Raising a lower bound with T1 and T2 operators, a few at a time: 6 electrons in 6 orbitals of [H₂B···H···CH₃]⁻ with H1 1.28 Å from B and 1.48 Å from C

The reacting complex [H₂B···H···CH₃]⁻, with H1 1.28 Å from B and 1.48 Å from C, in a straight line. Bond lengths in Å: B–H4 1.16. We keep 6 electrons in 6 localized RHF/6-31G orbitals, and freeze the other 12. Filled in the mean field: 1 = σ(B–H4), 2 = sp(C), 3 = σ(H1–B). Empty: 4 = p(B), 5 = σ*(B–H4), 6 = σ*(B–H1–C).

Let a_p and b_p remove an up and a down electron from orbital p, and E_pq = a_p†a_q + b_p†b_q. Then H = Σ h_pq E_pq + ½ Σ (pq|rs) (E_pq E_rs − δ_qr E_ps) is defined by these rounded integrals, with h_pq = h_qp and (pq|rs) = (qp|rs) = (rs|pq). Any others are set to zero. That can drop small repulsion integrals. With that and the rounding, this H is only a model of the active space. Energies are in millihartree.
h11 = −2029, h22 = −1709, h33 = −2124, h44 = −1658, h55 = −1265, h66 = −1341, h12 = 19, h13 = −110, h15 = −103, h16 = −58, h23 = −189, h25 = 15, h26 = 158, h35 = −42, h36 = 78, h56 = −50
(11|11) = 624, (11|22) = 188, (11|33) = 344, (11|44) = 399, (11|55) = 578, (11|66) = 303, (22|22) = 590, (22|33) = 328, (22|44) = 223, (22|55) = 203, (22|66) = 440, (33|33) = 585, (33|44) = 424, (33|55) = 382, (33|66) = 541, (44|44) = 481, (44|55) = 420, (44|66) = 364, (55|55) = 581, (55|66) = 333, (66|66) = 622
(13|13) = 14, (14|14) = 32, (15|15) = 136, (23|23) = 16, (26|26) = 75, (34|34) = 43, (35|35) = 26, (36|36) = 118, (45|45) = 29, (46|46) = 18, (56|56) = 13
(11|15) = −63, (11|23) = −13, (11|26) = −44, (11|35) = 35, (11|36) = 61, (22|15) = 22, (22|23) = 30, (22|26) = 64, (22|36) = −90, (22|56) = 14, (33|13) = 21, (33|15) = 68, (33|16) = 19, (33|23) = 20, (33|26) = −88, (33|36) = −24, (44|13) = 13, (44|15) = 71, (44|23) = −12, (44|26) = −54, (44|36) = 65, (55|15) = −49, (55|23) = −14, (55|26) = −49, (55|35) = 23, (55|36) = 65, (66|13) = 14, (66|15) = 56, (66|16) = 16, (66|23) = 46, (66|26) = −75, (66|36) = −112
(13|15) = 13, (13|35) = 14, (14|34) = 19, (14|45) = 27, (14|46) = 12, (15|26) = −12, (15|36) = 16, (23|26) = −15, (23|36) = −39, (26|36) = 17, (34|45) = 17, (34|46) = 25, (35|56) = 15

E₀ is the lowest energy of this finite-basis H for 6 electrons with total spin 0. ⟨H⟩ is linear in the moments γ_pq = ⟨E_pq⟩ and Γ(pq|rs) = ⟨E_pq E_rs⟩ − δ_qr γ_ps, the spin-free one- and two-electron reduced density matrices (RDMs). As H is real, we can take the state to be real, with γ_pq = γ_qp and Γ(pq|rs) = Γ(rs|pq) = Γ(qp|sr). Minimizing ⟨H⟩ over all values of the moments that meet a chosen set of necessary conditions is a semidefinite program, and gives a lower bound (the variational 2-RDM method, or bootstrap).

Our operators are the excitations E_pq, the triplet excitations M_pq = √6 b_p†a_q, the singlet pairs S_pq = b_q a_p + b_p a_q, the triplet pairs T_pq = √6 a_q a_p, the hole pairs S† and T†, and c_p = √2 a_p and c†. The square roots only clear fractions. Averaging a state over all directions of its spin leaves γ and Γ unchanged, so we always do so, for trial states too. Then γ and Γ determine the averages of our operators' products, through ⟨a_p†a_q⟩ = γ_pq/2, ⟨a_p†b_r†b_s a_q⟩ = [2Γ(pq|rs) + Γ(ps|rq)]/6 and ⟨a_p†a_r†a_s a_q⟩ = [Γ(pq|rs) − Γ(ps|rq)]/6, and the same with a and b exchanged.

The N-representability conditions that we impose are:
- Sum rules, two for the number of electrons and one for the total spin: Σ γ_pp = 6, Σ_r Γ(pq|rr) = 5γ_pq and Σ_r Γ(pr|rq) = −γ_pq.
- The square O†O has ⟨O†O⟩ ≥ 0 for every real combination O of the operators in a chosen basis, so that their moment matrix ⟨A†B⟩ is positive semidefinite. It has a block for each type of operator, and the constant 1 counts as type E. Complete blocks give the P (S, T), Q (S†, T†) and G (E, M) conditions.

For a cubic operator O, the three-body terms cancel in the anticommutator {O†, O} = O†O + OO†, which we take as its square. So ⟨{O†, O}⟩ ≥ 0 is one more condition on the same moments (Erdahl). Cubic operators in the basis get blocks of their own, with entries ⟨{A†, B}⟩. The blocks Ec and Ma hold the products E_pq c_r (spin 1/2) and M_pq a_r (spin 3/2), and if complete they give the T2 condition. Sc and Ta hold S_pq c_r (spin 1/2) and T_pq a_r (spin 3/2), and give T1. Not all are independent, as S_pq c_r + S_qr c_p + S_rp c_q = 0.

This H is small enough to diagonalize, so we do that first. To make a trial state, we take the main kets of the exact lowest state, and optimize and round their amplitudes. This trial state, which we don't normalize, gives an upper bound. In its kets, pq creates the singlet pair a_p†b_q† + a_q†b_p†, and pp creates a_p†b_p†.
ψ = 500|11 22 33⟩ − 40|11 22 44⟩ − 40|22 33 55⟩ − 32|11 22 66⟩ − 19|11 33 66⟩ − 16|11 23 44⟩ − 13|22 33 44⟩ + 10|16 22 33⟩ − 8|11 22 36⟩ − 8|11 25 33⟩ − 7|11 22 35⟩ + 7|13 22 44⟩ − 5|11 22 55⟩ − 5|11 33 44⟩ − 4|15 22 36⟩ + 4|22 44 55⟩ + 3|11 26 44⟩ + 3|15 26 33⟩ − 3|16 22 44⟩ + 3|22 55 66⟩ + 2|11 23 66⟩ + 2|11 44 66⟩ − 2|13 22 55⟩ − 2|13 22 66⟩ + 2|15 22 33⟩ + 2|33 55 66⟩ + |11 25 36⟩ + |23 44 55⟩
Its energy is U ≈ −6574.530, and its correlation energy, counted from its first ket, is 30. The orbitals hold 1.98, 1.99, 1.98, 0.02, 0.01 and 0.01 electrons, each rounded separately. By the gap we mean U minus the lower bound, and by a gain or loss a rise or fall of the lower bound. We also use E₀ to judge our progress and decide when to stop.

We start with every linear and quadratic operator in the basis. The bound is then −6584.40.

At each step we look for single operators or small groups that would rule out the current minimizer, and shortlist them, mainly by cheap estimates that use ψ. We try each candidate by solving again, and keep the one that raises the bound most per operator. Those that we show or work through are picked afterwards: the winner, and a sample that favours large gains and violations. Choices are made before rounding, and ties or very near ties are broken arbitrarily. Gains, losses and computed bounds follow from the rounded gaps, so a very small gain or loss shows as zero. Moments, matrix entries, weights and other diagnostics are each rounded from unrounded values, so they can disagree in the last digits, or show as zero when small. Numbers are computed in floating point unless they are called proved. Proved bounds are rounded outwards, and the windows between them come from the printed numbers, as do percentages. By the minimizer we mean the optimal moments, taken near their analytic centre if they aren't unique.

In tables, O combines the new operators, and perhaps some already in the basis, so that its square has a negative average at the minimizer.

Steps 1 to 16, showing only what we keep:
step | gap | add | O | ⟨{O†, O}⟩ | in ψ | gain
1 | 9.87 | T14a5 | T14a5 | −0.018 | 0.0024 | 0.68
2 | 9.19 | S22c6, S33c6, S44c6 | S33c6 − 0.8 S22c6 + 0.1 S44c6 | −0.076 | 0.017 | 1.11
3 | 8.08 | T45a6 | T14a5 + 0.03 T45a6 | −0.0052 | 0.00071 | 0.39
4 | 7.69 | S25c6 | S33c6 − 0.8 S22c6 + 0.3 S25c6 + 0.1 S44c6 | −0.023 | 0.017 | 0.30
5 | 7.39 | S26c3 | S26c3 + 0.4 S22c6 − 0.4 S33c6 | −0.0047 | 0.0066 | 0.20
6 | 7.19 | S55c6 | S33c6 − 0.8 S22c6 + 0.08 S44c6 + 0.04 S55c6 | −0.0067 | 0.017 | 0.23
7 | 6.96 | S23c6 | S23c6 − 0.6 S26c3 − 0.2 S25c6 − 0.06 S44c6 | −0.016 | 0.0071 | 0.18
8 | 6.78 | S33c1 | S26c3 − 0.9 S23c6 − 0.8 S33c6 + 0.3 S22c6 + 0.03 S33c1 | −0.0034 | 0.011 | 0.18
9 | 6.60 | S13c6 | S13c6 − 0.9 S23c6 + 0.4 S33c6 + 0.3 S25c6 + 0.1 S44c6 | −0.010 | 0.019 | 0.19
10 | 6.41 | S12c3 | S26c3 − 0.6 S23c6 − 0.6 S33c6 + 0.2 S22c6 − 0.04 S12c3 + 0.02 S33c1 | −0.0031 | 0.0050 | 0.14
11 | 6.27 | M44a6, M62a6, M63a6 | M62a6 − 0.9 M63a6 + 0.3 M44a6 | −0.029 | 0.0064 | 0.35
12 | 5.92 | S26c1 | S26c3 − 0.6 S23c6 − 0.6 S26c1 + 0.05 S44c6 − 0.03 S12c3 | −0.0038 | 0.0086 | 0.11
13 | 5.81 | S22c1 | S33c6 − 0.91 S22c6 + 0.08 S44c6 + 0.03 S22c1 + 0.03 S55c6 − 0.022 S33c1 | −0.00059 | 0.012 | 0.10
14 | 5.71 | S66c3 | S26c3 − 0.2 S26c1 − 0.2 S33c6 − 0.13 S66c3 − 0.02 S12c3 | −0.0013 | 0.0024 | 0.10
15 | 5.61 | M61a2 | M62a6 − 0.6 M63a6 + 0.3 M44a6 + 0.03 M61a2 | −0.0031 | 0.0035 | 0.11
16 | 5.50 | S66c2 | S23c6 − 0.5 S22c6 + 0.5 S33c6 + 0.5 S66c2 + 0.4 S66c3 | −0.0049 | 0.013 | 0.10

The dual solution is a certificate: it writes ⟨H⟩ as the bound plus nonnegative terms, such as weighted squares. A term's slack is its value in ψ, so the slacks add up to the gap and show where the bound, or ψ, falls short. In a tight certificate, an operator's square can therefore have a large weight only if the operator nearly annihilates ψ. A certificate's split into squares isn't unique, so squares that we quote in different places can come from different splits. If a square averages to −v at the minimizer, forcing it up to zero should raise the bound by about kv²/2, where k is its stiffness. A new operator often gains more than that, since it allows other squares too. One extra solve gives the stiffness of every square: 1/k = gᵀ(∇²Φ)⁻¹g, where g is the gradient of that average with respect to the independent moments, and Φ = −μ Σ log det is the interior-point solver's barrier, summed over the blocks and scalar inequalities, at the central path's point with μ = gap/200.

Step 17. The gap is 5.40. We try 48 candidates, and show 10.
Slack in each block or other part of the certificate, leaving out any that rounds to zero: E 1.9, M 1.6, S 0.4, S† 0.5, T 0.2, T† 0.1, Ma 0.1, Sc 0.6.
add | lowest eigenvector of the enlarged matrix | eigenvalue −v | eigenvector's square in ψ | k | kv²/2 | gain
M21a5, M31a5, M33a5 | 0.9 M31a5 + 0.4 M33a5 − 0.3 M21a5 + 0.1 M62a6 + … | −0.011 | 0.0074 | 2000 | 0.12 | 0.19
M25a6 | 0.7 M62a6 − 0.6 M63a6 + 0.2 M44a6 − 0.014 M25a6 + … | −0.0011 | 0.0033 | 36000 | 0.02 | 0.04
M32a6 | 0.8 M62a6 − 0.6 M63a6 + 0.1 M44a6 + 0.1 M32a6 + … | −0.0021 | 0.0012 | 36000 | 0.08 | 0.12
M52a5, M53a5 | 0.7 M52a5 − 0.6 M53a5 − 0.1 M62a6 + 0.1 M63a6 + … | −0.010 | 0.0038 | 1400 | 0.07 | 0.08
S34c5, S45c1 | S45c1 − 0.2 S34c5 | −0.012 | 0.0022 | 1700 | 0.12 | 0.10
S44c2 | 0.7 S23c6 + 0.4 S66c2 + 0.3 S26c3 − 0.2 S44c2 + … | −0.0044 | 0.0041 | 10000 | 0.10 | 0.14
S44c3 | 0.6 S33c6 − 0.4 S44c3 − 0.4 S22c6 + 0.3 S66c3 + … | −0.0075 | 0.0068 | 2400 | 0.07 | 0.13
S45c1, S45c3 | 0.9 S45c1 + 0.4 S45c3 | −0.014 | 0.0025 | 1700 | 0.17 | 0.13
T12a4, T13a4, T23a4 | 0.7 T13a4 + 0.5 T23a4 − 0.5 T12a4 + 0.1 T14a5 + … | −0.013 | 0.0022 | 2100 | 0.18 | 0.21
T15a6, T25a6, T35a6 | 0.7 T25a6 − 0.6 T15a6 + 0.5 T35a6 | −0.012 | 0.0020 | 2100 | 0.15 | 0.17
We keep S44c2, which takes three electrons from sp(C) and p(B). Since S44c2 takes an electron from the nearly empty p(B), and its adjoint puts an electron into the nearly full sp(C), both nearly annihilate ψ, and its square averages to only 0.082 there. The new certificate has S44c2 in the square of S23c6 + 0.43 S66c2 + 0.3 S66c3 − 0.15 S44c2 + 0.04 S26c3 + …, with weight 41, and its cross terms with S44c2 supply 25 of the coefficient 50 of Γ(34|64) in ⟨H⟩.

Step 18. The gap is 5.26. We try 48 candidates, and show 8.
Terms with most slack, taking at most one from each block: the square of M33 + 0.85 M13 + 0.71 M11 + 0.58 M23 + … with weight 20 has 0.8; the square of E15 + 0.74 E36 + 0.51 E33 − 0.51 E11 + … with weight 85 has 0.5; the square of S11† + 0.68 S13† − 0.26 S22† + 0.24 S33† + … with weight 72 has 0.33.
The minimizer has Γ(11|22) = 3.82 (3.96 in ψ). For A = S12c5, B = S12c3 and C = S22c1,
⟨{A†, A}⟩ = 4 − 2γ11 − 2γ22 − 2γ55 + 2Γ(11|22) + Γ(11|55) + 2Γ(12|21) + Γ(22|55) = 0.0002
⟨{A†, B}⟩ = −2γ35 + Γ(11|35) + Γ(22|35) = −0.049, ⟨{B†, B}⟩ = 4 − 2γ11 − 2γ22 − 2γ33 + 2Γ(11|22) + Γ(11|33) + 2Γ(12|21) + Γ(22|33) = 3.70
⟨{A†, C}⟩ = 2γ25 + 2Γ(12|51) − 2Γ(22|25) = 0.083, ⟨{B†, C}⟩ = 2γ23 + 2Γ(12|31) − 2Γ(22|23) = −0.11, ⟨{C†, C}⟩ = 8 − 4γ11 − 8γ22 + 4Γ(11|22) + 4Γ(22|22) = 7.44
So O = A + 0.01B − 0.01C has ⟨{O†, O}⟩ = −0.0013, against 0.0010 in ψ.
Adding S12c5 would give the enlarged matrix the lowest eigenvalue −0.0028, whose eigenvector's square has stiffness 2600, which suggests a gain of 0.01. It gains 0.02.
Other candidates:
add | eigenvector | −v | in ψ | k | kv²/2 | gain
E42c5, E45c1, E45c5 | E45c1 + 0.2 E42c5 − 0.2 E45c5 | −0.0055 | 0.0079 | 3000 | 0.05 | 0.06
M12a3 | 0.8 M62a6 − 0.6 M63a6 + 0.2 M44a6 − 0.1 M12a3 + … | −0.00094 | 0.0025 | 52000 | 0.02 | 0.05
M32a6 | 0.8 M62a6 − 0.6 M63a6 + 0.1 M44a6 + 0.1 M32a6 + … | −0.0018 | 0.0013 | 39000 | 0.06 | 0.10
M41a4, M42a4, M43a4 | 0.7 M42a4 − 0.6 M43a4 − 0.3 M62a6 + 0.2 M41a4 + … | −0.018 | 0.0002 | 710 | 0.12 | 0.20
M62a3 | 0.8 M62a6 − 0.6 M63a6 + 0.2 M44a6 + 0.02 M62a3 + … | −0.0021 | 0.0014 | 31000 | 0.07 | 0.10
S15c2 | 0.7 S15c2 − 0.5 S33c6 + 0.4 S22c6 − 0.2 S26c3 + … | −0.0035 | 0.0045 | 7100 | 0.04 | 0.07
S35c6 | 0.7 S25c6 + 0.6 S35c6 − 0.3 S23c6 + 0.2 S26c3 + … | −0.0063 | 0.0058 | 1600 | 0.03 | 0.06
We keep M32a6, which takes two electrons from sp(C) and σ*(B–H1–C) and puts one into σ(H1–B). Since M32a6 takes an electron from the nearly empty σ*(B–H1–C), and its adjoint puts an electron into the nearly full sp(C), both nearly annihilate ψ, and its square averages to only 0.027 there. The new certificate has M32a6 in the square of M62a6 − 0.73 M63a6 + 0.2 M44a6 + 0.14 M32a6 + …, with weight 43, and its cross terms with M32a6 supply 35 of the coefficient 156 of γ36 in ⟨H⟩.

Step 19. The gap is 5.16. We try 48 candidates, and show 10.
The minimizer has γ44 = 0.13 (0.02 in ψ). For A = T14a5, B = T34a5 and C = T45a6,
⟨{A†, A}⟩ = 6 − 3γ11 − 3γ44 − 3γ55 + Γ(11|44) + Γ(11|55) − Γ(14|41) − Γ(15|51) + Γ(44|55) − Γ(45|54) = 0.0028
⟨{A†, B}⟩ = −3γ13 + Γ(13|44) + Γ(13|55) − Γ(14|43) − Γ(15|53) = −0.0091, ⟨{B†, B}⟩ = 6 − 3γ33 − 3γ44 − 3γ55 + Γ(33|44) + Γ(33|55) − Γ(34|43) − Γ(35|53) + Γ(44|55) − Γ(45|54) = 0.032
⟨{A†, C}⟩ = −3γ16 − Γ(14|46) − Γ(15|56) + Γ(16|44) + Γ(16|55) = −0.125, ⟨{B†, C}⟩ = −3γ36 − Γ(34|46) − Γ(35|56) + Γ(36|44) + Γ(36|55) = 0.12, ⟨{C†, C}⟩ = 6 − 3γ44 − 3γ55 − 3γ66 + Γ(44|55) + Γ(44|66) − Γ(45|54) − Γ(46|64) + Γ(55|66) − Γ(56|65) = 5.54
So O = A + 0.2B + 0.02C has ⟨{O†, O}⟩ = −0.0014, against 0.00051 in ψ.
Adding T34a5 would give eigenvalue −0.0014 and stiffness 18000, so we expect 0.02. It gains 0.03.
Other candidates:
add | eigenvector | −v | in ψ | k | kv²/2 | gain
E42c5, E45c1, E45c5 | E45c1 + 0.2 E42c5 − 0.2 E45c5 | −0.0056 | 0.0080 | 3000 | 0.05 | 0.06
M31a6 | 0.7 M62a6 − 0.7 M63a6 − 0.2 M31a6 + 0.2 M32a6 + … | −0.0027 | 0.0026 | 21000 | 0.08 | 0.15
M41a4, M42a4, M43a4 | 0.7 M42a4 − 0.6 M43a4 + 0.3 M41a4 − 0.2 M44a6 + … | −0.016 | 0.0002 | 720 | 0.09 | 0.19
M62a3 | 0.8 M62a6 − 0.5 M63a6 + 0.2 M44a6 + 0.013 M62a3 + … | −0.00069 | 0.0012 | 58000 | 0.01 | 0.04
S15c2 | 0.7 S15c2 − 0.5 S33c6 + 0.4 S22c6 − 0.2 S26c3 + … | −0.0035 | 0.0045 | 7000 | 0.04 | 0.07
S35c6 | 0.7 S25c6 + 0.6 S35c6 − 0.2 S23c6 + 0.2 S26c3 + … | −0.0057 | 0.0058 | 1700 | 0.03 | 0.05
S66c1 | 0.6 S33c6 − 0.4 S23c6 − 0.4 S26c3 + 0.2 S66c1 + … | −0.0011 | 0.0054 | 20000 | 0.01 | 0.04
T12a4, T13a4 | 0.7 T13a4 − 0.7 T12a4 + 0.3 T14a5 + … | −0.0061 | 0.0084 | 1400 | 0.03 | 0.04
T12a4, T13a4, T23a4 | 0.7 T13a4 + 0.6 T23a4 − 0.5 T12a4 + 0.2 T14a5 + … | −0.012 | 0.0020 | 2000 | 0.14 | 0.19
We keep M31a6, which takes two electrons from σ(B–H4) and σ*(B–H1–C) and puts one into σ(H1–B). The new certificate has M31a6 in the square of M62a6 − 0.91 M63a6 − 0.25 M31a6 + 0.22 M44a6 + …, with weight 38, and its cross terms with M31a6 supply 8.5 of the coefficient 38 of Γ(14|43) in ⟨H⟩.

Step 20. The gap is 5.01. We try 50 candidates, and show 6.
The minimizer has γ33 = 1.92 (1.98 in ψ). For A = M31a5, B = M33a5 and C = M13a5,
⟨{A†, A}⟩ = 3γ33 − 2Γ(11|33) + Γ(11|55) − Γ(13|31) − Γ(15|51) − 2Γ(33|55) − Γ(35|53) = 0.017
⟨{A†, B}⟩ = −3Γ(13|33) + Γ(13|55) − Γ(15|53) = −0.063, ⟨{B†, B}⟩ = 3γ33 − 3Γ(33|33) − Γ(33|55) − 2Γ(35|53) = 0.152
⟨{A†, C}⟩ = −3Γ(13|13) = −0.024, ⟨{B†, C}⟩ = 3γ13 − 3Γ(13|33) − 2Γ(13|55) − Γ(15|53) = 0.00, ⟨{C†, C}⟩ = 3γ11 − 2Γ(11|33) − 2Γ(11|55) − Γ(13|31) − Γ(15|51) + Γ(33|55) − Γ(35|53) = 0.23
So O = A + 0.4B + 0.1C has ⟨{O†, O}⟩ = −0.012, against 0.0060 in ψ.
Adding M13a5, M31a5 and M33a5 would give eigenvalue −0.011 and stiffness 2700, so we expect 0.16. They gain 0.19, and separately they gain 0.00, 0.00 and 0.00.
Other candidates:
add | eigenvector | −v | in ψ | k | kv²/2 | gain
M11a3 | 0.7 M62a6 − 0.7 M63a6 − 0.2 M31a6 + 0.1 M11a3 + … | −0.00052 | 0.0013 | 69000 | 0.01 | 0.02
M13a6 | 0.7 M63a6 − 0.7 M62a6 − 0.1 M32a6 − 0.1 M13a6 + … | −0.0019 | 0.0016 | 16000 | 0.03 | 0.07
S16c3 | 0.6 S23c6 + 0.5 S33c6 − 0.4 S22c6 − 0.2 S16c3 + … | −0.0014 | 0.0035 | 44000 | 0.04 | 0.08
M55a6 | 0.6 M62a6 − 0.6 M63a6 + 0.4 M55a6 − 0.2 M31a6 + … | −0.0022 | 0.0018 | 11000 | 0.03 | 0.08
S44c3 | 0.6 S26c3 + 0.5 S44c3 − 0.4 S33c6 − 0.3 S66c3 + … | −0.0062 | 0.0090 | 750 | 0.01 | 0.03
We keep S16c3, which takes three electrons from σ(B–H4), σ(H1–B) and σ*(B–H1–C). The new certificate has S16c3 in the square of S23c6 + 0.61 S33c6 + 0.56 S26c3 − 0.29 S16c3 + …, with weight 37, and its cross terms with S16c3 supply 26 of the coefficient 42 of Γ(13|33) in ⟨H⟩.

Step 21. The gap is 4.93. We try 55 candidates, and show 7.
Gains from some candidates: E34c5, E42c5, E45c1 and E45c5 → 0.09; M12a5, M41a4, M42a4 and M43a4 → 0.31; M12a6 → 0.07; M25a6 → 0.04; M55a6 → 0.08; S35c6 → 0.05; T12a4, T13a4 and T23a4 → 0.20.
A larger group can help where its members can't. So when progress is slow, we may also add many of a block's operators at once, and repeatedly drop those that the certificate needs least. Of the groups along the way that are small enough for one step (never over 14) and keep over 15% of the gain that the pruning starts with, we take the one that gains most per operator. Blocks that are hardly violated or lack fewer than four operators are left out. A dash means that the operators added gain too little to be worth pruning, or that pruning left no such group. In blocks Ec, Ma and Sc the pruning starts from only 64 of the missing operators.
block | lowest eigenvalue if complete | missing operators | gain from all | group left by pruning | its gain | per operator
Ec | −0.036 | 216 | 4.68 | E11c4, E13c4, E14c1, E14c3, E24c1, E24c3, E52c4, E53c4, E54c2, E54c3 | 0.15 | 0.015
Ma | −0.033 | 84 | 3.50 | M11a5, M13a5, M31a5, M33a5, M41a4 | 0.53 | 0.11
Sc | −0.040 | 74 | 3.39 | S11c3, S11c5, S12c5, S14c5, S22c3, S33c2, S33c5, S34c5, S44c3, S55c1 | 0.96 | 0.10
Ta | −0.013 | 18 | 0.58 | T12a4, T13a4, T23a4, T24a6, T34a5, T34a6 | 0.52 | 0.087
We keep M11a5, M13a5, M31a5, M33a5 and M41a4.

Step 22. The gap is 4.40. We try 32 candidates, and show 7.
Gains from some candidates: M11a6 → 0.13; M42a4 and M43a4 → 0.20; M53a6 → 0.04; S13c5 → 0.16; S13c5, S33c5 and S44c5 → 0.42; S13c5 and S44c5 → 0.30; T24a6 → 0.01.
We again add many operators at once and prune them. In blocks Ec, Ma and Sc the pruning starts from only 64 of the missing operators.
block | lowest eigenvalue if complete | missing operators | gain from all | group left by pruning | its gain | per operator
Ec | −0.035 | 216 | 4.15 | E11c2, E11c3, E12c1, E12c6, E13c1, E13c6, E14c4, E15c5, E16c3, E31c3, E33c1, E44c1, E55c1 | 0.18 | 0.014
Ma | −0.032 | 79 | 2.97 | M12a6, M13a6, M23a6, M33a6, M51a6, M61a3, M61a5, M62a3 | 0.77 | 0.10
Sc | −0.040 | 74 | 2.89 | S11c3, S11c5, S12c5, S14c5, S22c3, S33c2, S33c5, S34c5, S44c1, S44c3, S55c1, S55c3 | 0.93 | 0.078
Ta | −0.010 | 18 | 0.42 | T12a4, T13a4, T23a4, T24a6, T34a6 | 0.32 | 0.064
We keep S13c5, which takes three electrons from σ(B–H4), σ(H1–B) and σ*(B–H4).

Step 23. The gap is 4.24. We try 33 candidates, and show 8.
(a) The minimizer has Γ(11|33) = 3.83 (3.92 in ψ). For A = S13c5 and B = S44c5,
⟨{A†, A}⟩ = 4 − 2γ11 − 2γ33 − 2γ55 + 2Γ(11|33) + Γ(11|55) + 2Γ(13|31) + Γ(33|55) = 0.0029
⟨{A†, B}⟩ = 4Γ(14|34) = −0.25, ⟨{B†, B}⟩ = 8 − 8γ44 − 4γ55 + 4Γ(44|44) + 4Γ(44|55) = 7.20
So O = A + 0.04B has ⟨{O†, O}⟩ = −0.0056, against 0.0075 in ψ.
Adding S44c5 would give eigenvalue −0.0083 and stiffness 3100, so we expect 0.11. It gains 0.14.
(b) The minimizer has Γ(11|33) = 3.83 (3.92 in ψ) and Γ(33|33) = 1.89 (1.97 in ψ). For A = S13c5, B = S33c5 and C = S44c5,
⟨{A†, A}⟩ = 4 − 2γ11 − 2γ33 − 2γ55 + 2Γ(11|33) + Γ(11|55) + 2Γ(13|31) + Γ(33|55) = 0.003
⟨{A†, B}⟩ = −4γ13 + 4Γ(13|33) + 2Γ(13|55) = 0.005, ⟨{B†, B}⟩ = 8 − 8γ33 − 4γ55 + 4Γ(33|33) + 4Γ(33|55) = 0.09
⟨{A†, C}⟩ = 4Γ(14|34) = −0.25, ⟨{B†, C}⟩ = 4Γ(34|34) = −0.61, ⟨{C†, C}⟩ = 8 − 8γ44 − 4γ55 + 4Γ(44|44) + 4Γ(44|55) = 7.20
So O = A + 0.4B + 0.07C has ⟨{O†, O}⟩ = −0.012, against 0.021 in ψ.
Adding S33c5 and S44c5 would give eigenvalue −0.015 and stiffness 1700, so we expect 0.19. They gain 0.26, and separately they gain 0.00 and 0.14.
(c) The minimizer has Γ(11|33) = 3.83 (3.92 in ψ) and γ13 = 0.016 (−0.001 in ψ; coefficient −220 in ⟨H⟩, counting every term with this moment). For A = S13c5, B = S11c5 and C = S44c5,
⟨{A†, A}⟩ = 4 − 2γ11 − 2γ33 − 2γ55 + 2Γ(11|33) + Γ(11|55) + 2Γ(13|31) + Γ(33|55) = 0.003
⟨{A†, B}⟩ = −4γ13 + 4Γ(11|13) + 2Γ(13|55) = 0, ⟨{B†, B}⟩ = 8 − 8γ11 − 4γ55 + 4Γ(11|11) + 4Γ(11|55) = 0.006
⟨{A†, C}⟩ = 4Γ(14|34) = −0.25, ⟨{B†, C}⟩ = 4Γ(14|14) = −0.21, ⟨{C†, C}⟩ = 8 − 8γ44 − 4γ55 + 4Γ(44|44) + 4Γ(44|55) = 7.20
So O = A + 0.7B + 0.05C has ⟨{O†, O}⟩ = −0.016, against 0.0076 in ψ.
Adding S11c5 and S44c5 would give eigenvalue −0.013 and stiffness 3200, so we expect 0.27. They gain 0.30, and separately they gain 0.00 and 0.14.
Gains from other candidates: M11a2 → 0.09; M11a2 and M11a3 → 0.20; M42a4 and M43a4 → 0.15; S15c3 → 0.02; S33c5, S35c1 and S44c5 → 0.32.
We keep S11c5 and S44c5.

Step 24. The gap is 3.94. We try 31 candidates, and show 11.
Slack by part: E 1.08, M 0.89, S 0.33, S† 0.37, T 0.23, T† 0.01, Ma 0.36, Sc 0.67.
(a) The minimizer has Γ(11|33) = 3.83 (3.92 in ψ). For A = S35c1, B = S55c1 and C = S33c1,
⟨{A†, A}⟩ = 4 − 2γ11 − 2γ33 − 2γ55 + Γ(11|33) + Γ(11|55) + 2Γ(33|55) + 2Γ(35|53) = 0.0021
⟨{A†, B}⟩ = −4γ35 + 2Γ(11|35) + 4Γ(35|55) = −0.0102, ⟨{B†, B}⟩ = 8 − 4γ11 − 8γ55 + 4Γ(11|55) + 4Γ(55|55) = 0.035
⟨{A†, C}⟩ = −4γ35 + 2Γ(11|35) + 4Γ(33|35) = −0.10, ⟨{B†, C}⟩ = 4Γ(35|35) = −0.16, ⟨{C†, C}⟩ = 8 − 4γ11 − 8γ33 + 4Γ(11|33) + 4Γ(33|33) = 7.53
So O = A + 0.4B + 0.02C has ⟨{O†, O}⟩ = −0.0040, against 0.0033 in ψ.
Adding S35c1 and S55c1 would give eigenvalue −0.011 and stiffness 2600, so we expect 0.16. They gain 0.24, and separately they gain 0.14 and 0.03.
(b) The minimizer has Γ(11|33) = 3.83 (3.92 in ψ). For A = S13c5, B = S15c3, C = S25c6 and D = S44c5,
⟨{A†, A}⟩ = 4 − 2γ11 − 2γ33 − 2γ55 + 2Γ(11|33) + Γ(11|55) + 2Γ(13|31) + Γ(33|55) = 0.0075
⟨{A†, B}⟩ = −2 + γ11 + γ33 + γ55 − Γ(11|33) − Γ(11|55) − Γ(13|31) − Γ(15|51) + Γ(35|53) = −0.00595, ⟨{B†, B}⟩ = 4 − 2γ11 − 2γ33 − 2γ55 + Γ(11|33) + 2Γ(11|55) + 2Γ(15|51) + Γ(33|55) = 0.0064
⟨{A†, C}⟩ = −Γ(12|36) − Γ(16|32) = −0.0101, ⟨{B†, C}⟩ = Γ(12|36) = −0.0065, ⟨{C†, C}⟩ = 4 − 2γ22 − 2γ55 − 2γ66 + 2Γ(22|55) + Γ(22|66) + 2Γ(25|52) + Γ(55|66) = 0.096
⟨{A†, D}⟩ = 4Γ(14|34) = −0.177, ⟨{B†, D}⟩ = −2Γ(14|34) = 0.089, ⟨{C†, D}⟩ = −2Γ(24|64) = 0.00, ⟨{D†, D}⟩ = 8 − 8γ44 − 4γ55 + 4Γ(44|44) + 4Γ(44|55) = 7.21
So O = A + 0.7B + 0.15C + 0.02D has ⟨{O†, O}⟩ = −0.0016, against 0.0031 in ψ.
Adding S15c3 would give eigenvalue −0.0032 and stiffness 21000, so we expect 0.11. It gains 0.14.
Gains from other candidates: M11a2 and M11a3 → 0.23; M35a6 → 0.06; M42a4 and M43a4 → 0.20; M55a6 → 0.07; S15c2, S35c1 and S55c1 → 0.32; S23c5 → 0.06; S26c5 → 0.07; S35c1 → 0.14; S56c2 → 0.07.
We keep S15c3, which takes three electrons from σ(B–H4), σ(H1–B) and σ*(B–H4). The new certificate has S15c3 in the square of S13c5 + 0.6 S15c3 + 0.48 S11c5 − 0.34 S26c3 + …, with weight 48.

Step 25. The gap is 3.80. We try 30 candidates, and show 8.
Terms with most slack: the square of M33 + 0.9 M23 + 0.67 M36 + 0.23 M66 + … with weight 39 has 0.5; the square of E36 + 0.43 E33 + 0.4 E44 − 1.58 + … with weight 214 has 0.38; the square of S26c3 − 0.65 S13c5 + 0.6 S33c6 − 0.57 S22c6 + … with weight 26 has 0.32.
add | eigenvector | −v | in ψ | k | kv²/2 | gain
M11a2 | 0.5 M62a6 − 0.5 M11a2 + 0.4 M31a5 + 0.4 M11a5 + … | −0.0041 | 0.0018 | 4900 | 0.04 | 0.11
M11a2, M11a3 | 0.6 M11a2 − 0.5 M11a3 − 0.4 M62a6 + 0.4 M63a6 + … | −0.0093 | 0.0012 | 4000 | 0.17 | 0.21
M42a4, M43a4 | 0.7 M42a4 − 0.6 M43a4 + 0.3 M41a4 − 0.2 M44a6 + … | −0.017 | 0.0005 | 710 | 0.10 | 0.17
M61a5 | 0.8 M61a5 − 0.3 M31a5 + 0.3 M62a6 − 0.2 M63a6 + … | −0.0039 | 0.0017 | 3200 | 0.02 | 0.07
S11c2 | 0.8 S11c5 + 0.4 S15c3 + 0.2 S13c5 + 0.022 S11c2 + … | −0.0022 | 0.0024 | 17000 | 0.04 | 0.13
S12c5 | 0.9 S12c5 − 0.2 S13c6 + 0.2 S13c5 + 0.2 S23c6 + … | −0.0031 | 0.0023 | 2600 | 0.01 | 0.03
S44c1 | 0.7 S13c5 + 0.5 S15c3 − 0.3 S44c1 + 0.3 S11c5 + … | −0.0055 | 0.0073 | 2700 | 0.04 | 0.11
T12a4, T13a4, T23a4 | 0.7 T13a4 − 0.6 T12a4 + 0.4 T23a4 + 0.2 T14a5 + … | −0.010 | 0.0027 | 1300 | 0.07 | 0.08
We keep S11c2, which takes three electrons from σ(B–H4) and sp(C).

Step 26. The gap is 3.67. We try 30 candidates, and show 7.
add | eigenvector | −v | in ψ | k | kv²/2 | gain
M11a2 | 0.6 M62a6 − 0.5 M11a2 + 0.4 M31a5 + 0.4 M11a5 + … | −0.0040 | 0.0018 | 5300 | 0.04 | 0.12
M13a6 | 0.7 M63a6 − 0.7 M62a6 − 0.1 M32a6 − 0.1 M13a6 + … | −0.0019 | 0.0018 | 12000 | 0.02 | 0.06
M42a4, M43a4 | 0.7 M42a4 − 0.6 M43a4 + 0.3 M41a4 − 0.2 M44a6 + … | −0.017 | 0.0005 | 720 | 0.10 | 0.18
S33c5, S44c3 | 0.5 S44c3 − 0.4 S13c5 + 0.4 S15c3 − 0.3 S66c3 + … | −0.012 | 0.013 | 1600 | 0.12 | 0.23
S55c1 | 0.8 S13c5 − 0.4 S11c5 − 0.4 S55c1 + 0.1 S25c6 + … | −0.0047 | 0.0027 | 5700 | 0.06 | 0.10
S56c3 | 0.7 S13c5 − 0.5 S15c3 − 0.4 S11c5 − 0.3 S56c3 + … | −0.0055 | 0.0032 | 2900 | 0.04 | 0.07
T12a4, T13a4, T23a4 | 0.7 T13a4 − 0.5 T12a4 + 0.5 T23a4 + 0.1 T14a5 + … | −0.010 | 0.0024 | 1300 | 0.07 | 0.07
We keep M11a2, which takes two electrons from σ(B–H4) and sp(C) and puts one into σ(B–H4).

Step 27. The gap is 3.55. We try 30 candidates, and show 11.
(a) The minimizer has γ44 = 0.10 (0.02 in ψ) and γ23 = 0.04 (0.00 in ψ; coefficient −378 in ⟨H⟩). For A = T34a6, B = T24a6 and C = T12a4,
⟨{A†, A}⟩ = 6 − 3γ33 − 3γ44 − 3γ66 + Γ(33|44) + Γ(33|66) − Γ(34|43) − Γ(36|63) + Γ(44|66) − Γ(46|64) = −0.0013
⟨{A†, B}⟩ = −3γ23 + Γ(23|44) + Γ(23|66) − Γ(24|43) − Γ(26|63) = −0.0026, ⟨{B†, B}⟩ = 6 − 3γ22 − 3γ44 − 3γ66 + Γ(22|44) + Γ(22|66) − Γ(24|42) − Γ(26|62) + Γ(44|66) − Γ(46|64) = 0.007
⟨{A†, C}⟩ = −Γ(13|26) + Γ(16|23) = 0.008, ⟨{B†, C}⟩ = −3γ16 − Γ(12|26) − Γ(14|46) + Γ(16|22) + Γ(16|44) = 0.018, ⟨{C†, C}⟩ = 6 − 3γ11 − 3γ22 − 3γ44 + Γ(11|22) + Γ(11|44) − Γ(12|21) − Γ(14|41) + Γ(22|44) − Γ(24|42) = 0.13
So O = A + 0.4B − 0.1C has ⟨{O†, O}⟩ = −0.0040, against 0.0035 in ψ.
Adding T12a4, T24a6 and T34a6 would give eigenvalue −0.0068 and stiffness 2000, so we expect 0.05. They gain 0.07, and separately they gain 0.00, 0.01 and 0.00.
(b) The minimizer has Γ(11|33) = 3.84 (3.92 in ψ). For A = S13c5, B = S33c5, C = S44c3 and D = S44c5,
⟨{A†, A}⟩ = 4 − 2γ11 − 2γ33 − 2γ55 + 2Γ(11|33) + Γ(11|55) + 2Γ(13|31) + Γ(33|55) = 0.0065
⟨{A†, B}⟩ = −4γ13 + 4Γ(13|33) + 2Γ(13|55) = 0.0061, ⟨{B†, B}⟩ = 8 − 8γ33 − 4γ55 + 4Γ(33|33) + 4Γ(33|55) = 0.118
⟨{A†, C}⟩ = −2Γ(14|54) = 0.0017, ⟨{B†, C}⟩ = −4Γ(34|54) = 0.009, ⟨{C†, C}⟩ = 8 − 4γ33 − 8γ44 + 4Γ(33|44) + 4Γ(44|44) = 0.046
⟨{A†, D}⟩ = 4Γ(14|34) = −0.184, ⟨{B†, D}⟩ = 4Γ(34|34) = −0.666, ⟨{C†, D}⟩ = −4γ35 + 4Γ(35|44) = 0.116, ⟨{D†, D}⟩ = 8 − 8γ44 − 4γ55 + 4Γ(44|44) + 4Γ(44|55) = 7.33
So O = A + 0.3B − 0.2C + 0.05D has ⟨{O†, O}⟩ = −0.0015, against 0.012 in ψ.
Adding S33c5 and S44c3 would give eigenvalue −0.012 and stiffness 1200, so we expect 0.09. They gain 0.22, and separately they gain 0.05 and 0.08.
Gains from other candidates: M11a3 → 0.09; M23a5 → 0.05; M35a6 → 0.09; M42a4 and M43a4 → 0.11; S15c2 → 0.09; S25c1 → 0.06; S33c5 → 0.05; S44c3 → 0.08; S56c3 → 0.03.
We keep S33c5 and S44c3. To see why S33c5 and S44c5 go together, note that (S33c5)†|11 22 44⟩ = (S44c5)†|11 22 33⟩. These kets have amplitudes −40 and 500 in ψ, so they cancel in the adjoint of S33c5 + 0.08 S44c5. Its square averages to 0.085 in ψ, against 0.14 for S33c5 alone. The new certificate has S33c5 in the square of S23c6 − 0.94 S15c3 + 0.94 S66c2 + 0.75 S13c5 + 0.45 S33c5 + …, with weight 7.6, and its cross terms with S33c5 supply −33 of the coefficient −220 of γ13 in ⟨H⟩.

Step 28. The gap is 3.33. We try 33 candidates, and show 11.
(a) The minimizer has Γ(24|43) = −0.07 (−0.01 in ψ; coefficient 0 in ⟨H⟩) and Γ(22|44) = 0.14 (0.03 in ψ). For A = M42a4, B = M43a4 and C = M41a4,
⟨{A†, A}⟩ = 3γ44 − Γ(22|44) − 2Γ(24|42) − 3Γ(44|44) = 0.090
⟨{A†, B}⟩ = −Γ(23|44) − 2Γ(24|43) = 0.090, ⟨{B†, B}⟩ = 3γ44 − Γ(33|44) − 2Γ(34|43) − 3Γ(44|44) = 0.115
⟨{A†, C}⟩ = −Γ(12|44) − 2Γ(14|42) = −0.044, ⟨{B†, C}⟩ = −Γ(13|44) − 2Γ(14|43) = 0.040, ⟨{C†, C}⟩ = 3γ44 − Γ(11|44) − 2Γ(14|41) − 3Γ(44|44) = 0.17
So O = A − 0.9B + 0.4C has ⟨{O†, O}⟩ = −0.016, against 0 in ψ.
Adding M42a4 and M43a4 would give eigenvalue −0.018 and stiffness 790, so we expect 0.13. They gain 0.20, and separately they gain 0.02 and 0.00.
(b) The minimizer has Γ(12|31) = −0.04 (0.00 in ψ; coefficient 0 in ⟨H⟩) and Γ(13|31) = −1.92 (−1.96 in ψ; coefficient 14 in ⟨H⟩). For A = M11a3, B = M11a2, C = M11a5 and D = M41a4,
⟨{A†, A}⟩ = 3γ11 − 3Γ(11|11) − Γ(11|33) − 2Γ(13|31) = 0.0199
⟨{A†, B}⟩ = −Γ(11|23) − 2Γ(12|31) = 0.0024, ⟨{B†, B}⟩ = 3γ11 − 3Γ(11|11) − Γ(11|22) − 2Γ(12|21) = 0.0242
⟨{A†, C}⟩ = −Γ(11|35) − 2Γ(13|51) = 0.0013, ⟨{B†, C}⟩ = −Γ(11|25) − 2Γ(12|51) = −0.0016, ⟨{C†, C}⟩ = 3γ11 − 3Γ(11|11) − Γ(11|55) − 2Γ(15|51) = 0.021
⟨{A†, D}⟩ = −Γ(13|44) − 2Γ(14|43) = 0.0405, ⟨{B†, D}⟩ = −Γ(12|44) − 2Γ(14|42) = −0.0440, ⟨{C†, D}⟩ = −2Γ(14|45) − Γ(15|44) = 0.027, ⟨{D†, D}⟩ = 3γ44 − Γ(11|44) − 2Γ(14|41) − 3Γ(44|44) = 0.173
So O = A − 0.9B + 0.5C − 0.5D has ⟨{O†, O}⟩ = −0.0072, against 0.0075 in ψ.
Adding M11a3 would give eigenvalue −0.0073 and stiffness 2400, so we expect 0.06. It gains 0.12.
Gains from other candidates: M22a3 and M42a4 → 0.12; M22a5 → 0.03; M32a3 and M43a4 → 0.14; M35a6 → 0.09; M51a5 → 0.07; M51a6 → 0.07; M52a5 → 0.01; S13c2 → 0.04; S55c1 → 0.09.
We keep M11a3, which takes two electrons from σ(B–H4) and σ(H1–B) and puts one into σ(B–H4). The new certificate has M11a3 in the square of M11a3 − 0.9 M63a6 + 0.83 M62a6 − 0.43 M41a4 + …, with weight 10, and its cross terms with M11a3 supply 18 of the coefficient 38 of Γ(14|43) in ⟨H⟩.

Step 29. The gap is 3.21. We try 50 candidates, and show 10.
add | eigenvector | −v | in ψ | k | kv²/2 | gain
E54c5, E55c4 | 0.9 E54c5 + 0.4 E55c4 | −0.0028 | 0.0016 | 3200 | 0.01 | 0.01
M12a6 | 0.6 M11a3 − 0.5 M11a2 − 0.4 M62a6 + 0.2 M12a6 + … | −0.0028 | 0.0029 | 7500 | 0.03 | 0.06
M51a5 | 0.7 M51a5 − 0.6 M31a5 + 0.3 M11a3 − 0.3 M11a2 + … | −0.0048 | 0.0027 | 3900 | 0.04 | 0.09
M15a6 | 0.7 M31a5 + 0.5 M11a5 − 0.3 M11a3 − 0.018 M15a6 + … | −0.0015 | 0.0029 | 39000 | 0.04 | 0.09
M42a4, M43a4 | 0.7 M42a4 − 0.6 M43a4 + 0.2 M41a4 − 0.2 M44a6 + … | −0.012 | 0.0005 | 1000 | 0.07 | 0.14
S16c5 | 0.5 S11c5 + 0.4 S16c5 − 0.4 S33c6 + 0.3 S15c3 + … | −0.0023 | 0.0052 | 5700 | 0.02 | 0.04
S55c1 | 0.8 S13c5 − 0.4 S55c1 − 0.4 S11c5 + 0.1 S13c6 + … | −0.0036 | 0.0030 | 7000 | 0.05 | 0.08
S66c5 | 0.7 S11c5 − 0.4 S33c6 + 0.3 S22c6 − 0.03 S66c5 + … | −0.0030 | 0.0073 | 6000 | 0.03 | 0.06
T12a4, T13a4, T23a4 | 0.6 T13a4 + 0.5 T23a4 + 0.4 T14a5 − 0.4 T12a4 + … | −0.0046 | 0.0014 | 1300 | 0.01 | 0.01
T12a4, T24a6, T34a6 | 0.8 T24a6 + 0.5 T34a6 + 0.3 T14a5 − 0.2 T12a4 + … | −0.0046 | 0.0011 | 2600 | 0.03 | 0.04
We keep M51a5, which takes two electrons from σ(B–H4) and σ*(B–H4) and puts one into σ*(B–H4).

Step 30. The gap is 3.12. We try 50 candidates, and show 6.
add | eigenvector | −v | in ψ | k | kv²/2 | gain
M13a6 | 0.5 M62a6 − 0.5 M11a3 − 0.5 M63a6 + 0.2 M13a6 + … | −0.0037 | 0.0038 | 5900 | 0.04 | 0.08
S11c3 | 0.5 S66c3 − 0.5 S11c5 − 0.4 S44c3 − 0.03 S11c3 + … | −0.0041 | 0.0093 | 2700 | 0.02 | 0.09
M35a6 | 0.8 M31a5 + 0.4 M11a5 + 0.3 M33a5 − 0.016 M35a6 + … | −0.0013 | 0.0022 | 58000 | 0.05 | 0.09
M42a4, M43a4 | 0.7 M42a4 − 0.6 M43a4 + 0.2 M41a4 − 0.2 M44a6 + … | −0.011 | 0.0006 | 940 | 0.06 | 0.11
S12c5 | 0.8 S12c5 − 0.5 S11c5 − 0.2 S13c5 − 0.2 S13c6 + … | −0.0047 | 0.0019 | 1900 | 0.02 | 0.04
S16c5 | 0.4 S26c3 − 0.4 S11c5 − 0.4 S16c5 + 0.3 S33c6 + … | −0.0022 | 0.0054 | 6000 | 0.01 | 0.04
We keep S11c3, which takes three electrons from σ(B–H4) and σ(H1–B).

Step 31. The gap is 3.03. We try 31 candidates, and show 10.
add | eigenvector | −v | in ψ | k | kv²/2 | gain
M13a6 | 0.5 M11a3 − 0.5 M62a6 + 0.4 M63a6 − 0.2 M13a6 + … | −0.0043 | 0.0040 | 5600 | 0.05 | 0.10
M35a6 | 0.8 M31a5 + 0.4 M11a5 + 0.3 M33a5 − 0.016 M35a6 + … | −0.0012 | 0.0021 | 62000 | 0.04 | 0.08
M42a4, M43a4 | 0.7 M42a4 − 0.6 M43a4 − 0.2 M44a6 + 0.2 M41a4 + … | −0.011 | 0.0005 | 970 | 0.06 | 0.12
M42a4, M43a4, M52a5 | 0.7 M42a4 − 0.5 M43a4 − 0.3 M52a5 + 0.2 M41a4 + … | −0.012 | 0.0010 | 770 | 0.06 | 0.14
M51a3 | 0.6 M51a5 + 0.4 M11a5 + 0.4 M11a3 + 0.018 M51a3 + … | −0.0011 | 0.0025 | 20000 | 0.01 | 0.03
S12c5 | 0.8 S12c5 − 0.5 S11c5 − 0.2 S13c6 − 0.2 S13c5 + … | −0.0051 | 0.0019 | 1800 | 0.02 | 0.04
S36c5 | 0.7 S13c5 − 0.5 S15c3 − 0.3 S11c5 + 0.2 S36c5 + … | −0.0043 | 0.0043 | 4200 | 0.04 | 0.07
S66c5 | 0.6 S11c5 − 0.4 S33c6 + 0.4 S15c3 − 0.03 S66c5 + … | −0.0021 | 0.0076 | 7000 | 0.02 | 0.04
T12a4, T24a6, T34a6 | 0.8 T24a6 + 0.5 T34a6 + 0.2 T14a5 − 0.2 T12a4 + … | −0.0063 | 0.0011 | 2400 | 0.05 | 0.07
T24a6 | 0.8 T14a5 + 0.6 T24a6 + 0.03 T45a6 | −0.0016 | 0.00041 | 8400 | 0.01 | 0.03
We keep M13a6, which takes two electrons from σ(H1–B) and σ*(B–H1–C) and puts one into σ(B–H4).

Step 32. The gap is 2.933. We try 31 candidates, and show 10.
add | eigenvector | −v | in ψ | k | kv²/2 | gain
M15a6 | 0.6 M31a5 + 0.5 M11a5 − 0.4 M11a3 − 0.02 M15a6 + … | −0.0017 | 0.0030 | 28000 | 0.040 | 0.090
M31a3 | 0.8 M11a3 + 0.3 M31a3 + 0.2 M11a5 + 0.2 M31a5 + … | −0.0031 | 0.0023 | 6000 | 0.029 | 0.052
M35a6 | 0.8 M31a5 + 0.4 M11a5 + 0.3 M33a5 − 0.016 M35a6 + … | −0.0014 | 0.0023 | 60000 | 0.059 | 0.088
M42a4, M43a4 | 0.7 M42a4 − 0.6 M43a4 + 0.2 M41a4 − 0.2 M44a6 + … | −0.012 | 0.0006 | 990 | 0.071 | 0.139
M61a3 | 0.6 M11a3 + 0.5 M63a6 − 0.4 M11a2 + 0.04 M61a3 + … | −0.0032 | 0.0024 | 7600 | 0.039 | 0.076
S12c5 | 0.8 S12c5 − 0.4 S11c5 − 0.3 S13c5 + 0.2 S15c3 + … | −0.0056 | 0.0019 | 1900 | 0.030 | 0.045
S15c6 | 0.6 S15c6 + 0.4 S33c6 + 0.4 S13c6 − 0.3 S22c6 + … | −0.0042 | 0.0067 | 4600 | 0.041 | 0.061
S33c2 | 0.6 S66c2 + 0.5 S66c3 + 0.3 S23c6 + 0.03 S33c2 + … | −0.0018 | 0.0043 | 13000 | 0.021 | 0.077
S55c1 | 0.7 S13c5 − 0.5 S11c5 − 0.3 S55c1 − 0.3 S15c3 + … | −0.0024 | 0.0030 | 9700 | 0.028 | 0.063
T24a6 | 0.8 T14a5 + 0.6 T24a6 + 0.03 T45a6 | −0.0017 | 0.00043 | 9000 | 0.013 | 0.022
We keep M15a6, which takes two electrons from σ*(B–H4) and σ*(B–H1–C) and puts one into σ(B–H4). Note that (M11a5)†|16 22 33⟩ = (M15a6)†|11 22 33⟩. These kets have amplitudes 10 and 500 in ψ, so they cancel in the adjoint of M11a5 − 0.02 M15a6. Its square averages to 0.0015 in ψ, against 0.0039 for M11a5 alone.

At steps 2, 4, 10 and 29 we also tried adding many operators at once and pruning them, but got no better small group. With 42 operators added, the bound is −6577.373 and the gap is 2.843. We stop here to keep the program small.

To judge what completing one block would gain, we can add up kv²/2 over the negative eigenvectors that it would have at the last minimizer:
block | lowest eigenvalue | Σ kv²/2 | gain
Ec | −0.015 | 3.2 | 2.596
Ma | −0.020 | 1.3 | 1.542
Sc | −0.017 | 0.69 | 1.378
Ta | −0.0076 | 0.13 | 0.144
Completing every cubic block would leave a gap of 0.236.

To see which of the first 18 choices still matter, we take each out of the final basis in turn:
operators | gain when added | loss if removed now
T14a5 | 0.68 | 0.017
S22c6, S33c6, S44c6 | 1.11 | 1.58
T45a6 | 0.39 | 0.017
S25c6 | 0.30 | 0.069
S26c3 | 0.20 | 0.45
S55c6 | 0.23 | 0.131
S23c6 | 0.18 | 0.35
S33c1 | 0.18 | 0.092
S13c6 | 0.19 | 0.119
S12c3 | 0.14 | 0.23
M44a6, M62a6, M63a6 | 0.35 | 0.78
S26c1 | 0.11 | 0.144
S22c1 | 0.10 | 0.072
S66c3 | 0.10 | 0.48
M61a2 | 0.11 | 0.125
S66c2 | 0.10 | 0.47
S44c2 | 0.14 | 0.081
M32a6 | 0.10 | 0.23

The sum-of-squares certificate for the conditions that we chose, rounded to rational numbers and verified in exact arithmetic, proves E₀ ≥ −6577.374. These are some of its main squares:
weight | operator | slack
95 | S26c3 − 0.17 S26c1 − 0.14 S13c5 + 0.14 S13c6 + … | 0.16
55 | S13c5 + 0.51 S11c5 − 0.41 S23c6 + 0.32 S15c3 + … | 0.17
48 | M31a5 + 0.74 M11a5 + 0.4 M33a5 + 0.24 M13a5 + … | 0.22
46 | M62a6 − 0.92 M63a6 + 0.23 M32a6 + 0.21 M51a5 + … | 0.08
27 | S33c6 − 0.73 S22c6 + 0.49 S23c6 + 0.35 S15c3 + … | 0.17
26 | S11c5 − 0.71 S23c6 − 0.62 S66c2 + 0.62 S15c3 + … | 0.26

With the trial state, we have proved −6577.374 ≤ E₀ ≤ −6574.530, a window of 2.844, or 9.5% of ψ's correlation energy. Our earlier diagonalization gave E₀ ≈ −6574.740, so the lower bound is off by 2.634 and the upper by 0.210.